A lower bound from an effective Hamiltonian: 6 electrons in 5 orbitals of ZnO(CH₃)⁻ with its Zn–O bond stretched to 2.75 Å

ZnO(CH₃)⁻, linear at the metal, with its Zn–O bond stretched from 1.63 to 2.75 Å. Bond lengths in Å: Zn–C 2.02. We keep 6 electrons in 5 delocalized RHF/def2-SVP orbitals, named by their main parts, and freeze the other 42. Filled in the mean field: 1 = σ(Zn–C) + σ(Zn–O), 2 = p(O), 3 = σ(Zn–C) − σ(Zn–O). Empty: 4 = σ*(Zn–O), 5 = σ*(Zn–C).
H = Σ h_pq E_pq + ½ Σ (pq|rs) (E_pq E_rs − δ_qr E_ps), where E_pq = a†_p↑ a_q↑ + a†_p↓ a_q↓. It is defined by these rounded integrals, in millihartree, with h_pq = h_qp and (pq|rs) = (qp|rs) = (rs|pq). Any others are small, and are set to zero.
h11 = −1482, h22 = −1909, h33 = −1463, h44 = −1668, h55 = −920, h13 = −4, h14 = 22, h15 = 4, h34 = −332, h35 = 72, h45 = 179
(11|11) = 505, (11|22) = 132, (11|33) = 225, (11|44) = 208, (11|55) = 366, (22|22) = 768, (22|33) = 342, (22|44) = 539, (22|55) = 224, (33|33) = 317, (33|44) = 339, (33|55) = 265, (44|44) = 491, (44|55) = 265, (55|55) = 324
(13|13) = 32, (14|14) = 25, (15|15) = 60, (23|23) = 12, (24|24) = 27, (25|25) = 5, (34|34) = 120, (35|35) = 37, (45|45) = 66
(11|13) = 77, (11|14) = −48, (11|15) = −42, (11|34) = −70, (11|35) = −43, (11|45) = 92, (22|13) = −28, (22|14) = −2, (22|15) = 6, (22|34) = 210, (22|35) = −20, (22|45) = −135, (33|13) = −18, (33|14) = 7, (33|15) = 1, (33|34) = 43, (33|35) = 23, (33|45) = −42, (44|13) = −15, (44|14) = −4, (44|15) = 1, (44|34) = 150, (44|35) = −20, (44|45) = −94, (55|13) = 28, (55|14) = −18, (55|15) = −18, (55|34) = −21, (55|35) = −13, (55|45) = 32
(12|23) = −1, (12|24) = −1, (13|14) = −25, (13|15) = −27, (13|34) = −13, (13|35) = −23, (13|45) = 29, (14|15) = 34, (14|34) = −3, (14|35) = 19, (14|45) = −14, (15|34) = 6, (15|35) = 15, (15|45) = −15, (23|24) = 17, (23|25) = −5, (24|25) = −9, (34|35) = −17, (34|45) = −72, (35|45) = −11

The aim is a lower bound on the lowest singlet level of one symmetry from a small matrix. The search is for the few configurations that have to be treated exactly. The exact low levels and their states were computed first, by diagonalization. No proof relies on them, but they were used to pose the problem, and help to choose the symmetry, where to start, which bounds to try or keep and when to stop. A ket such as |22ud0⟩ is the normalized, spin-adapted configuration with those occupations n1, n2, …, where u and d are single electrons that raise and lower the running spin by ½ (Condon–Shortley phases, creators in orbital order). Numbers are shown rounded, so 0.00 need not be exactly zero, and bounds are rounded outwards. Any number whose inputs aren't all shown comes from unrounded values, and a list of the lowest or largest may stop within a tie.

Setting up
Every term of H conserves the parity of n2. E₁ ≤ E₂ ≤ … are the levels of H on the 30 singlet configurations of 6 electrons with n2 even.
Measure energies from ⟨22200|H|22200⟩ = 2h11 + 2h22 + 2h33 + (11|11) + (22|22) + (33|33) + 4(11|22) + 4(11|33) + 4(22|33) − 2(13|13) − 2(23|23) = −2·1482 − 2·1909 − 2·1463 + 505 + 768 + 317 + 4·132 + 4·225 + 4·342 − 2·32 − 2·12 = −5410. The mean field of |22200⟩, F_pq = h_pq + Σ_r n_r [(pq|rr) − ½(pr|rq)], has F11 = −295, F22 = −205, F33 = −56, F44 = 332 and F55 = 688, with the rest at most 2 in size.
The lowest diagonal energies:
  |22200⟩ at 0
  ⟨20220|H|20220⟩ = 2F44 − 2F22 + (22|22) + (44|44) − 4(22|44) + 2(24|24) = 2·332 + 2·205 + 768 + 491 − 4·539 + 2·27 = 231 (p(O)² → σ*(Zn–O)²)
  ⟨22ud0|H|22ud0⟩ = F44 − F33 − (33|44) + 2(34|34) = 332 + 56 − 339 + 2·120 = 289
  |22020⟩ at 468

Round 1
Gershgorin's theorem, with positive weights w, comes from a square (w_g c_f ± w_f c_g)² in the amplitudes of each two coupled configurations. Outside a chosen model space, it puts H above the diagonal matrix G_f = H_ff − R_f/w_f, with R_f = Σ |H_fg| w_g over the others outside. If the model space has m configurations, then by min-max level m + 1 is at least the lowest row G_f.
Take |22200⟩ as the model space. To reach a target t, start at w = 1 and keep raising each weight to the first whole number above R_f/(H_ff − t).
Take the target t = 0.2 H_ff − 120, the best for the fold below of ten that were tried, each raised by bisection as far as limited weights allow. 11 rows fall short, the worst needing 598/305 = 2.0 for |20220⟩, 569/351 = 1.6 for |22ud0⟩ and 662/495 = 1.3 for |u22d0⟩. The weights settle at 30 for |20220⟩; 21 for |202ud⟩; 17 for |22ud0⟩ and |20u2d⟩; 13 for |22020⟩, |20ud2⟩ and |20202⟩; 3 to 12 for 22 more. For example:
  |20220⟩: 231 − (238·21 to |202ud⟩ + 96·17 to |20u2d⟩ + 2444 to 11 others)/30 = −71
Let i and j run over a model space, and on the span of the other configurations let H be at least a diagonal matrix with entries b_f > e. Completing the square in their amplitudes folds them into the effective Hamiltonian M_ij = H_ij − Σ_f H_if H_fj/(b_f − e) (Löwdin's partitioning). As H − e has no more negative eigenvalues than M − e, and M falls as e rises, level k is at least the lesser of e and M's k-th eigenvalue.
Fold into |22200⟩, with b_f = 0.2 H_ff − 120 and e = −156. This e is a round value near the best one, which was found numerically. The largest terms:
  |22020⟩: coupling 120; H_ff = 468, b_f − e = 130
  |20220⟩: coupling 27; H_ff = 231, b_f − e = 82
  |022ud⟩: coupling 48; H_ff = 1383, b_f − e = 313
  |02202⟩: coupling 60; H_ff = 1451, b_f − e = 326
Then:
  M11 = 0 − 120²/130 − 60²/326 − 27²/82 − … = −156.42
So E₁ ≥ −156.5.
A configuration with the coupling v to M's eigenvector costs the bound v²/(b_f − e), against a second-order estimate of v²/(H_ff − e). Moving it into the model space should save about the difference, but moving in a low configuration may instead raise every b_f.
Candidates:
  |22ud0⟩: H_ff = 289, v = −1.4, cost 0.021, estimate 0.004
  |22020⟩: H_ff = 468, v = 120, cost 111, estimate 23
  |20220⟩: H_ff = 231, v = 27, cost 8.9, estimate 1.9
  |02202⟩: H_ff = 1451, v = 60, cost 11, estimate 2.2
Moving in each one, with a new scan of the targets for each:
  |22ud0⟩, with t = −30: E₁ ≥ −165
  |22020⟩, with t = −30: E₁ ≥ −105
  |20220⟩, with t = 0.2 H_ff − 70: E₁ ≥ −134
  |02202⟩, with t = −50: E₁ ≥ −153

Round 2
Take |22200⟩ and |22020⟩ as the model space.
Take the target t = −30. Five rows fall short, the worst needing 586/261 = 2.2 for |20220⟩, 419/319 = 1.3 for |22ud0⟩ and 643/499 = 1.3 for |u22d0⟩. The weights settle at 8 for |20220⟩; 5 for |202ud⟩; 4 for |20u2d⟩; 2 to 3 for 14 more; 1 elsewhere. For example:
  |20220⟩: 231 − (238·5 to |202ud⟩ + 96·4 to |20u2d⟩ + 506 to 10 others)/8 = −29
Fold into |22200⟩ and |22020⟩, with b_f = G_f and e = −105. The largest terms:
  |22ud0⟩: couplings −1.4, 150; H_ff = 289, b_f − e = 98
  |22u0d⟩: couplings 1.4, −102; H_ff = 553, b_f − e = 241
  |220ud⟩: couplings −24, −37; H_ff = 729, b_f − e = 132
  |22002⟩: couplings 37, 66; H_ff = 1143, b_f − e = 162
  |u2dud⟩: couplings −25, 52; H_ff = 902, b_f − e = 141
Then:
  M11 = 0 − 60²/294 − 27²/76 − 37²/162 − … = −52.7
  M22 = 468 − 150²/98 − 102²/241 − 66²/162 − … = 114.3
  M12 = 120 − 37·66/162 + 25·52/141 − 24·37/132 + … = 106.3
M's lower triangle:
  |22200⟩: −52.7
  |22020⟩: 106.3, 114.3
Its eigenvalues are −104.4 and 166.0. So E₁ ≥ −105.
The eigenvector for E₁ is (0.90, −0.44). Candidates:
  |22ud0⟩: H_ff = 289, v = −67, cost 46, estimate 11
  |20220⟩: H_ff = 231, v = 19, cost 4.8, estimate 1.1
  |202ud⟩: H_ff = 1035, v = −11, cost 0.74, estimate 0.11
  |u2dud⟩: H_ff = 902, v = −45, cost 14, estimate 2.0
  |02202⟩: H_ff = 1451, v = 54, cost 9.9, estimate 1.9
Moving in each pair, with a new scan of the targets for each:
  |22ud0⟩ and |20220⟩, with t = 0.3 H_ff − 80: E₁ ≥ −78.7
  |22ud0⟩ and |202ud⟩, with t = 110: E₁ ≥ −78.5
  |22ud0⟩ and |u2dud⟩, with t = −20: E₁ ≥ −84.3
  |22ud0⟩ and |02202⟩, with t = −20: E₁ ≥ −74.6
  |20220⟩ and |202ud⟩, with t = 90: E₁ ≥ −80.9
  |20220⟩ and |u2dud⟩, with t = 0.2 H_ff + 40: E₁ ≥ −74.6
  |20220⟩ and |02202⟩, with t = 90: E₁ ≥ −77.4
  |202ud⟩ and |u2dud⟩, with t = 120: E₁ ≥ −71.0
  |202ud⟩ and |02202⟩, with t = 90: E₁ ≥ −78.4
  |u2dud⟩ and |02202⟩, with t = −30: E₁ ≥ −87.6

Round 3
Take |22200⟩, |22020⟩, |202ud⟩ and |u2dud⟩ as the model space.
Take the target t = 120. Five rows fall short, the worst needing 348/111 = 3.1 for |20220⟩, 408/169 = 2.4 for |22ud0⟩ and 629/349 = 1.8 for |u22d0⟩. The weights settle at 8 for |20220⟩ and |22ud0⟩; 7 for |u22d0⟩; 5 for |u2d20⟩; 4 for |220ud⟩; 2 to 3 for 17 more; 1 elsewhere. For example:
  |22ud0⟩: 289 − (114·4 to |220ud⟩ + 24·8 to |20220⟩ + 695 to 14 others)/8 = 121
Fold into |22200⟩, |22020⟩, |202ud⟩ and |u2dud⟩, with b_f = G_f and e = −71. The largest terms:
  |22ud0⟩: couplings −1.4, 150, 5, −5.7; H_ff = 289, b_f − e = 192
  |20220⟩: couplings 27, 12, 238, 0; H_ff = 231, b_f − e = 196
  |20202⟩: couplings 5, 0, 416, 0; H_ff = 1992, b_f − e = 838
  |20u2d⟩: couplings 0, −7.1, 253, −0.71; H_ff = 919, b_f − e = 343
  |20ud2⟩: couplings 0, 0, −147, 0; H_ff = 1873, b_f − e = 227
  |u2d20⟩: couplings 4.2, −13, 0, −190; H_ff = 814, b_f − e = 253
Then:
  M11 = 0 − 48²/320 − 60²/584 − 27²/196 − … = −28.5
  M22 = 468 − 150²/192 − 102²/236 − 66²/380 − … = 268.5
  M33 = 1035 − 238²/196 − 416²/838 − 253²/343 − … = 249.8
  M44 = 902 − 190²/253 − 102²/264 − 99²/320 − … = 626.7
  M13 = −12.7 − 27·238/196 − 5·416/838 + 24·12/201 + … = −46.3
M's lower triangle:
  |22200⟩: −28.5
  |22020⟩: 108.9, 268.5
  |202ud⟩: −46.3, −18.5, 249.8
  |u2dud⟩: −23.6, 55.8, 1.1, 626.7
Its eigenvalues are −71.0, 237.2, 315.0 and 635.3. So E₁ ≥ −71.
The eigenvector for E₁ is (0.94, −0.31, 0.12, 0.06). Candidates:
  |22ud0⟩: H_ff = 289, v = −47, cost 11, estimate 6.1
  |20220⟩: H_ff = 231, v = 50, cost 13, estimate 8.3
  |022ud⟩: H_ff = 1383, v = 40, cost 5.0, estimate 1.1
Moving in each pair, with a new scan of the targets for each:
  |22ud0⟩ and |20220⟩, with t = 160: E₁ ≥ −62.9
  |22ud0⟩ and |022ud⟩, with t = 150: E₁ ≥ −65.3
  |20220⟩ and |022ud⟩, with t = 160: E₁ ≥ −61.0

Round 4
Take |22200⟩, |22020⟩, |202ud⟩, |u2dud⟩, |20220⟩ and |022ud⟩ as the model space.
Take the target t = 160. Four rows fall short, the worst needing 357/129 = 2.8 for |22ud0⟩, 599/309 = 1.9 for |u22d0⟩ and 651/569 = 1.1 for |220ud⟩. The weights settle at 8 for |22ud0⟩; 7 for |u22d0⟩; 5 for |u2d20⟩; 4 for |220ud⟩; 3 for |22u0d⟩, |u220d⟩ and |u2udd⟩; 2 for 8 more; 1 elsewhere. For example:
  |22ud0⟩: 289 − (114·4 to |220ud⟩ + 60·2 to |02ud2⟩ + 435.6 to 12 others)/8 = 163
Fold into |22200⟩, |22020⟩, |202ud⟩, |u2dud⟩, |20220⟩ and |022ud⟩, with b_f = G_f and e = −61. The largest terms:
  |22ud0⟩: couplings −1.4, 150, 5, −5.7, −24, 27; H_ff = 289, b_f − e = 224
  |20202⟩: couplings 5, 0, 416, 0, 66, 0; H_ff = 1992, b_f − e = 1091
  |20u2d⟩: couplings 0, −7.1, 253, −0.71, 96, 0; H_ff = 919, b_f − e = 241
  |20ud2⟩: couplings 0, 0, −147, 0, 16, 0; H_ff = 1873, b_f − e = 269
  |u2d20⟩: couplings 4.2, −13, 0, −190, 1.4, 52; H_ff = 814, b_f − e = 307
  |02220⟩: couplings 25, 32, 0, 39, 0, −344; H_ff = 1468, b_f − e = 468
  |02u2d⟩: couplings 0, −38, 0, −15, 0, −265; H_ff = 1673, b_f − e = 844
Then:
  M11 = 0 − 60²/855 − 37²/401 − 24²/228 − … = −14.7
  M22 = 468 − 150²/224 − 102²/274 − 66²/401 − … = 297.4
  M33 = 1035 − 253²/241 − 416²/1091 − 147²/269 − … = 525.0
  M44 = 902 − 190²/307 − 102²/295 − 90²/340 − … = 693.1
  M35 = 237.6 − 253·96/241 − 416·66/1091 + 147·16/269 + … = 122.5
M's lower triangle:
  |22200⟩: −14.66
  |22020⟩: 111.0, 297.43
  |202ud⟩: −13.2, −0.5, 525.0
  |u2dud⟩: −36.7, 55.1, 1.8, 693.1
  |20220⟩: 26.5, 30.6, 122.5, 0.7, 179.2
  |022ud⟩: 81.9, 5.2, −0.2, −39.3, 1.8, 946.3
Its lowest eigenvalues are −60.9, 135.0, 333.1, 564.2 and 695.0. So E₁ ≥ −61.

A trial state for E₁
Let ψ be the normalized lowest state in a trial space of selected configurations, with the mean μ (an upper bound), the residual r = (H − μ)ψ and the variance σ² = |r|². Select |22200⟩, |22020⟩, |202ud⟩, |u2dud⟩, |20220⟩ and |022ud⟩. Then μ = −35.06 and σ² = 9610. Here ψ = 0.96|22200⟩ − 0.23|22020⟩ − 0.12|20220⟩ + 0.04|202ud⟩ + 0.04|u2dud⟩ − 0.03|022ud⟩.
The largest |r| are 65 on |02202⟩, 34 on |22ud0⟩ and 28 on |02220⟩. Totals above each cut:
  above 50: one configuration, gain 2.8, share 43%
  above 30: two configurations, gain 6.3, share 55%
  above 20: seven configurations, gain 9.4, share 87%
  above 10: 11 configurations, gain 10, share 96%
Here the gains are second-order estimates, and the shares are parts of |r|². Add all above 20, and then any whose new residuals are above it, which takes the trial space from six to 15 configurations. Then μ = −46.3 and σ² = 912.

Result
So E₁ lies in [−61, −46.3], a window of 14.7. Diagonalization gives E₁ = −47.10 and E₂ = 138 (computed).

A second case: 6 electrons in 5 orbitals of ZnO(CH₃)⁻ with its Zn–O bond stretched to 3.35 Å

ZnO(CH₃)⁻, linear at the metal, with its Zn–O bond stretched from 1.63 to 3.35 Å. Bond lengths in Å: Zn–C 2.02. We keep 6 electrons in 5 localized RHF/def2-SVP orbitals, and freeze the other 42. Filled in the mean field: 1 = p(O), 2 = σ(Zn–C), 3 = σ(Zn–O). Empty: 4 = σ*(Zn–O), 5 = σ*(Zn–C).
Now H has these integrals:
h11 = −1817, h22 = −1442, h33 = −1249, h44 = −1701, h55 = −831, h23 = −50, h24 = −89, h25 = 17, h34 = 252, h35 = −16, h45 = 15
(11|11) = 784, (11|22) = 124, (11|33) = 251, (11|44) = 622, (11|55) = 152, (22|22) = 540, (22|33) = 206, (22|44) = 157, (22|55) = 402, (33|33) = 279, (33|44) = 273, (33|55) = 240, (44|44) = 615, (44|55) = 183, (55|55) = 352
(13|13) = 6, (14|14) = 33, (23|23) = 12, (24|24) = 20, (25|25) = 80, (34|34) = 85, (35|35) = 27, (45|45) = 14
(11|23) = −40, (11|24) = 74, (11|25) = 12, (11|34) = −174, (11|35) = −18, (11|45) = −49, (22|23) = 43, (22|24) = −57, (22|25) = −87, (22|34) = 32, (22|35) = 36, (22|45) = 46, (33|23) = −5, (33|24) = 10, (33|25) = 29, (33|34) = 11, (33|35) = −21, (33|45) = −14, (44|23) = −35, (44|24) = 67, (44|25) = 12, (44|34) = −157, (44|35) = −17, (44|45) = −47, (55|23) = 27, (55|24) = −32, (55|25) = −34, (55|34) = 36, (55|35) = 17, (55|45) = 25
(12|13) = −2, (12|14) = 5, (13|14) = −13, (14|15) = −3, (23|24) = −10, (23|34) = 16, (23|35) = 14, (23|45) = 10, (24|25) = 22, (24|34) = −28, (24|35) = −4, (24|45) = −13, (25|34) = 8, (25|45) = −16, (34|45) = 14, (35|45) = 12

The aim is a lower bound on the lowest singlet level of one symmetry from a small matrix. The search is for the few configurations that have to be treated exactly. Again the exact levels and states were used to pose the problem, and help to choose the symmetry, where to start, which bounds to try or keep and when to stop.

Setting up
Every term of H conserves the parity of n1. E₁ ≤ E₂ ≤ … are the levels of H on the 30 singlet configurations of 6 electrons with n1 even.
Measure energies from ⟨22200|H|22200⟩ = 2h11 + 2h22 + 2h33 + (11|11) + (22|22) + (33|33) + 4(11|22) + 4(11|33) + 4(22|33) − 2(13|13) − 2(23|23) = −2·1817 − 2·1442 − 2·1249 + 784 + 540 + 279 + 4·124 + 4·251 + 4·206 − 2·6 − 2·12 = −5125. The mean field of |22200⟩ has F11 = −289, F22 = −254, F33 = −74, F44 = 265, F55 = 650, F23 = −90 and F45 = −38, with the rest at most 2 in size.
The lowest diagonal energies:
  |22200⟩ at 0
  ⟨02220|H|02220⟩ = 2F44 − 2F11 + (11|11) + (44|44) − 4(11|44) + 2(14|14) = 2·265 + 2·289 + 784 + 615 − 4·622 + 2·33 = 85 (p(O)² → σ*(Zn–O)²)
  ⟨22ud0|H|22ud0⟩ = F44 − F33 − (33|44) + 2(34|34) = 265 + 74 − 273 + 2·85 = 236 (σ(Zn–O) → σ*(Zn–O))
  |2u2d0⟩ at 402

Round 1
Take |22200⟩ as the model space.
Take the target t = −100, the best for the fold below of ten that were tried, each raised by bisection as far as limited weights allow. Five rows fall short, the worst needing 626/336 = 1.9 for |22ud0⟩, 801/502 = 1.6 for |2u2d0⟩ and 1162/792 = 1.5 for |2udud⟩. The weights settle at 8 for |22ud0⟩; 7 for |2u2d0⟩; 5 for |22020⟩, |2udud⟩ and |2ud20⟩; 2 to 3 for 14 more; 1 elsewhere. For example:
  |22ud0⟩: 236 − (235·5 to |22020⟩ + 69·7 to |2u2d0⟩ + 973 to 14 others)/8 = −93
Fold into |22200⟩, with b_f = G_f and e = −154. This e is a round value near the best one, which was found numerically. The largest terms:
  |22020⟩: coupling 85; H_ff = 650, b_f − e = 74
  |2ud20⟩: coupling 40; H_ff = 936, b_f − e = 116
  |202ud⟩: coupling 31; H_ff = 1142, b_f − e = 91
  |02220⟩: coupling 33; H_ff = 85, b_f − e = 89
Then:
  M11 = 0 − 85²/74 − 40²/116 − 33²/89 − … = −154.401
So E₁ ≥ −154.5.
Candidates:
  |22ud0⟩: H_ff = 236, v = 2.83, cost 0.13, estimate 0.0205
  |22020⟩: H_ff = 650, v = 85, cost 97, estimate 9.0
  |2u2d0⟩: H_ff = 402, v = 1.4, cost 0.018, estimate 0.004
  |2ud20⟩: H_ff = 936, v = 39.6, cost 13, estimate 1.4
  |202ud⟩: H_ff = 1142, v = 31.1, cost 11, estimate 0.75
Moving in each pair, with a new scan of the targets for each:
  |22ud0⟩ and |22020⟩, with t = 40: E₁ ≥ −90
  |22ud0⟩ and |2u2d0⟩, with t = 0: E₁ ≥ −116
  |22ud0⟩ and |2ud20⟩, with t = 0.2 H_ff + 30: E₁ ≥ −150
  |22ud0⟩ and |202ud⟩, with t = 0.2 H_ff − 20: E₁ ≥ −140
  |22020⟩ and |2u2d0⟩, with t = 40: E₁ ≥ −111
  |22020⟩ and |2ud20⟩, with t = 0.2 H_ff − 10: E₁ ≥ −97
  |22020⟩ and |202ud⟩, with t = 0.2 H_ff − 40: E₁ ≥ −121
  |2u2d0⟩ and |2ud20⟩, with t = 0.3 H_ff − 80: E₁ ≥ −112
  |2u2d0⟩ and |202ud⟩, with t = 0.2 H_ff − 60: E₁ ≥ −114
  |2ud20⟩ and |202ud⟩, with t = 0.3 H_ff − 90: E₁ ≥ −130

Round 2
Take |22200⟩, |22ud0⟩ and |22020⟩ as the model space.
Take the target t = 40. Three rows fall short, needing 219/45 = 4.9 for |02220⟩, 709/362 = 2.0 for |2u2d0⟩ and 1118/652 = 1.7 for |2udud⟩. The weights settle at 8 for |2u2d0⟩; 7 for |02220⟩; 6 for |2udud⟩; 5 for |2ud20⟩; 4 for |2uudd⟩ and |202ud⟩; 2 to 3 for 12 more; 1 elsewhere. For example:
  |2u2d0⟩: 402 − (177·5 to |2ud20⟩ + 177·3 to |20220⟩ + 1282 to 12 others)/8 = 65
Fold into |22200⟩, |22ud0⟩ and |22020⟩, with b_f = G_f and e = −90. The largest terms:
  |220ud⟩: couplings 0, 17, −81; H_ff = 625, b_f − e = 158
  |2u2d0⟩: couplings 1.4, 69, −23; H_ff = 402, b_f − e = 155
  |2ud20⟩: couplings 40, −42, −180; H_ff = 936, b_f − e = 221
  |20ud2⟩: couplings 0, 80, 0; H_ff = 1493, b_f − e = 467
  |20022⟩: couplings 0, 0, 80; H_ff = 1912, b_f − e = 188
Then:
  M11 = 0 − 80²/574 − 33²/130 − 40²/221 − … = −36.5
  M22 = 236 − 69²/155 − 80²/467 − 42²/221 − … = 162.3
  M33 = 650 − 180²/221 − 81²/158 − 80²/188 − … = 417.7
  M13 = 85 + 40·180/221 − 33·6/130 − 21·14/206 + … = 113.0
  M23 = −234.8 − 42·180/221 + 69·23/155 + 17·81/158 + … = −251.8
M's lower triangle:
  |22200⟩: −36.5
  |22ud0⟩: 2.4, 162.3
  |22020⟩: 113.0, −251.75, 417.7
Its eigenvalues are −88.9, 45.5 and 586.9. So E₁ ≥ −90.
The eigenvector for E₁ is (0.84, −0.39, −0.38). Candidates:
  |2u2d0⟩: H_ff = 402, v = −17, cost 1.9, estimate 0.59
  |2ud20⟩: H_ff = 936, v = 118, cost 63, estimate 14
  |20202⟩: H_ff = 1252, v = 67.1, cost 7.8, estimate 3.4
  |20022⟩: H_ff = 1912, v = −30.4, cost 4.9, estimate 0.46
  |02220⟩: H_ff = 85, v = 18, cost 2.6, estimate 1.9
Moving in each pair, with a new scan of the targets for each:
  |2u2d0⟩ and |2ud20⟩, with t = 50: E₁ ≥ −57.6
  |2u2d0⟩ and |20202⟩, with t = 0.3 H_ff − 40: E₁ ≥ −86.0
  |2u2d0⟩ and |20022⟩, with t = 0.3 H_ff − 40: E₁ ≥ −89.3
  |2u2d0⟩ and |02220⟩, with t = 150: E₁ ≥ −82.6
  |2ud20⟩ and |20202⟩, with t = 0.2 H_ff + 40: E₁ ≥ −53.6
  |2ud20⟩ and |20022⟩, with t = 0.2 H_ff + 30: E₁ ≥ −65.8
  |2ud20⟩ and |02220⟩, with t = 140: E₁ ≥ −55.6
  |20202⟩ and |20022⟩, with t = 0.2 H_ff − 40: E₁ ≥ −83.5
  |20202⟩ and |02220⟩, with t = 0.3 H_ff − 130: E₁ ≥ −81.8
  |20022⟩ and |02220⟩, with t = 0.3 H_ff − 130: E₁ ≥ −88.3

Round 3
Take |22200⟩, |22ud0⟩, |22020⟩, |2ud20⟩ and |20202⟩ as the model space.
Take the target t = 0.2 H_ff + 40. Six rows fall short, the worst needing 216/28 = 7.7 for |02220⟩, 509/282 = 1.8 for |2u2d0⟩ and 956/514 = 1.9 for |2udud⟩. The weights settle at 34 for |02220⟩; 16 for |2u2d0⟩ and |2udud⟩; 11 for |2uudd⟩; 10 for |202ud⟩; 9 for |22u0d⟩ and |220ud⟩; 3 to 8 for 18 more. For example:
  |02220⟩: 85 − (80·4 to |00222⟩ + 7.1·16 to |2u2d0⟩ + 503 to 7 others)/34 = 57
Fold into |22200⟩, |22ud0⟩, |22020⟩, |2ud20⟩ and |20202⟩, with b_f = 0.2 H_ff + 40 and e = −53.6. The largest terms:
  |2u2d0⟩: couplings 1.4, 69, −23, 177, −23; H_ff = 402, b_f − e = 174
  |2udud⟩: couplings −4, 33, 12, −150, 12; H_ff = 692, b_f − e = 232
  |2ud02⟩: couplings 0, 16, 0, 14, −112; H_ff = 1021, b_f − e = 298
  |20220⟩: couplings 20, 14, 12, −247, 14; H_ff = 1605, b_f − e = 415
  |202ud⟩: couplings 31, 0, 0, 12, −117; H_ff = 1142, b_f − e = 322
  |20u2d⟩: couplings 0, −22, 0, 121, −20; H_ff = 1710, b_f − e = 436
Then:
  M11 = 0 − 33²/111 − 31²/322 − 27²/328 − … = −17.9
  M22 = 236 − 69²/174 − 80²/392 − 33²/232 − … = 175.5
  M33 = 650 − 81²/219 − 80²/476 − 23²/174 − … = 597.3
  M44 = 936 − 177²/174 − 247²/415 − 150²/232 − … = 456.9
  M45 = 0 + 177·23/174 + 247·14/415 + 150·12/232 + … = 61.7
M's lower triangle:
  |22200⟩: −17.9
  |22ud0⟩: −5.6, 175.5
  |22020⟩: 80.9, −220.8, 597.28
  |2ud20⟩: 47.5, −76.5, −134.3, 456.9
  |20202⟩: 89.9, 12.2, −21.1, 61.7, 1117.5
Its eigenvalues are −53.6, 59.8, 462.2, 728.2 and 1132.7. So E₁ ≥ −53.6.
The eigenvector for E₁ is (0.91, −0.27, −0.24, −0.18, −0.06). Candidates:
  |2u2d0⟩: H_ff = 402, v = −42.8, cost 11, estimate 4.0
  |20220⟩: H_ff = 1605, v = 56, cost 7.5, estimate 1.9
  |202ud⟩: H_ff = 1142, v = 33.4, cost 3.5, estimate 0.93
  |02220⟩: H_ff = 85, v = 23, cost 4.8, estimate 3.8
  |00222⟩: H_ff = 1341, v = −2.0, cost 0.012, estimate 0.003
Moving in each pair, with a new scan of the targets for each:
  |2u2d0⟩ and |20220⟩, with t = 0.3 H_ff + 20: E₁ ≥ −50.1
  |2u2d0⟩ and |202ud⟩, with t = 50: E₁ ≥ −49.7
  |2u2d0⟩ and |02220⟩, with t = 0.6 H_ff − 270: E₁ ≥ −50.6
  |2u2d0⟩ and |00222⟩, with t = 60: E₁ ≥ −51.9
  |20220⟩ and |202ud⟩, with t = 0.3 H_ff + 20: E₁ ≥ −54.1
  |20220⟩ and |02220⟩, with t = 100: E₁ ≥ −49.1
  |20220⟩ and |00222⟩, with t = 0.2 H_ff + 50: E₁ ≥ −54.8
  |202ud⟩ and |02220⟩, with t = 170: E₁ ≥ −50.0
  |202ud⟩ and |00222⟩, with t = 0.3 H_ff + 30: E₁ ≥ −55.1
  |02220⟩ and |00222⟩, with t = 150: E₁ ≥ −49.9

Round 4
Take |22200⟩, |22ud0⟩, |22020⟩, |2ud20⟩, |20202⟩, |20220⟩ and |02220⟩ as the model space.
Take the target t = 100. Three rows fall short, needing 326/302 = 1.1 for |2u2d0⟩, 459/438 = 1.0 for |22u0d⟩ and 932/592 = 1.6 for |2udud⟩. The weights settle at 3 for |2u2d0⟩ and |2udud⟩; 2 for |22u0d⟩, |220ud⟩, |2u20d⟩, |2uudd⟩, |202ud⟩, |2u02d⟩ and |20u2d⟩; 1 elsewhere. For example:
  |2u2d0⟩: 402 − (84·2 to |202ud⟩ + 83·2 to |2uudd⟩ + 303 to 8 others)/3 = 190
Fold into |22200⟩, |22ud0⟩, |22020⟩, |2ud20⟩, |20202⟩, |20220⟩ and |02220⟩, with b_f = G_f and e = −49.1. The largest terms:
  |220ud⟩: couplings 0, 17, −81, 24, 0, 0, 0; H_ff = 625, b_f − e = 245
  |2u2d0⟩: couplings 1.4, 69, −23, 177, −23, 177, −7.1; H_ff = 402, b_f − e = 239
  |2udud⟩: couplings −4, 33, 12, −150, 12, 24, 0; H_ff = 692, b_f − e = 173
  |2ud02⟩: couplings 0, 16, 0, 14, −112, 0, 0; H_ff = 1021, b_f − e = 342
  |202ud⟩: couplings 31, 0, 0, 12, −117, −219, 0; H_ff = 1142, b_f − e = 422
  |20u2d⟩: couplings 0, −22, 0, 121, −20, −171, 0; H_ff = 1710, b_f − e = 926
  |20ud2⟩: couplings 0, 80, 0, 16, −17, −17, 0; H_ff = 1493, b_f − e = 279
Then:
  M11 = 0 − 21²/155 − 31²/422 − 27²/705 − … = −6.3
  M22 = 236 − 80²/279 − 69²/239 − 33²/173 − … = 179.8
  M33 = 650 − 81²/245 − 80²/1060 − 23²/239 − … = 608.7
  M44 = 936 − 177²/239 − 150²/173 − 121²/926 − … = 640.4
  M46 = −247.5 − 177·177/239 + 121·171/926 + 150·24/173 + … = −325.3
M's lower triangle:
  |22200⟩: −6.3
  |22ud0⟩: 1.1, 179.8
  |22020⟩: 83.2, −223.3, 608.7
  |2ud20⟩: 37.8, −63.1, −144.0, 640.4
  |20202⟩: 87.3, 11.5, −12.9, 45.0, 1152.1
  |20220⟩: 34.6, −41.6, 24.9, −325.3, −35.5, 1321.6
  |02220⟩: 33.16, 20.67, 5.3, 8.1, −3.4, 5.2, 73.97
Its lowest eigenvalues are −49.1, 42.1, 109.95, 511.3 and 735.0. So E₁ ≥ −49.1.

A trial state for E₁
Select |22200⟩, |22ud0⟩, |22020⟩, |2ud20⟩, |20202⟩, |20220⟩ and |02220⟩. Then μ = −35.27 and σ² = 4080. Here ψ = 0.93|22200⟩ − 0.22|02220⟩ − 0.20|22020⟩ − 0.18|22ud0⟩ − 0.09|2ud20⟩ − 0.06|20202⟩ − 0.02|20220⟩.

Result
So E₁ lies in [−49.1, −35.2], a window of 13.9. Diagonalization gives E₁ = −41.46 and E₂ = 58 (computed).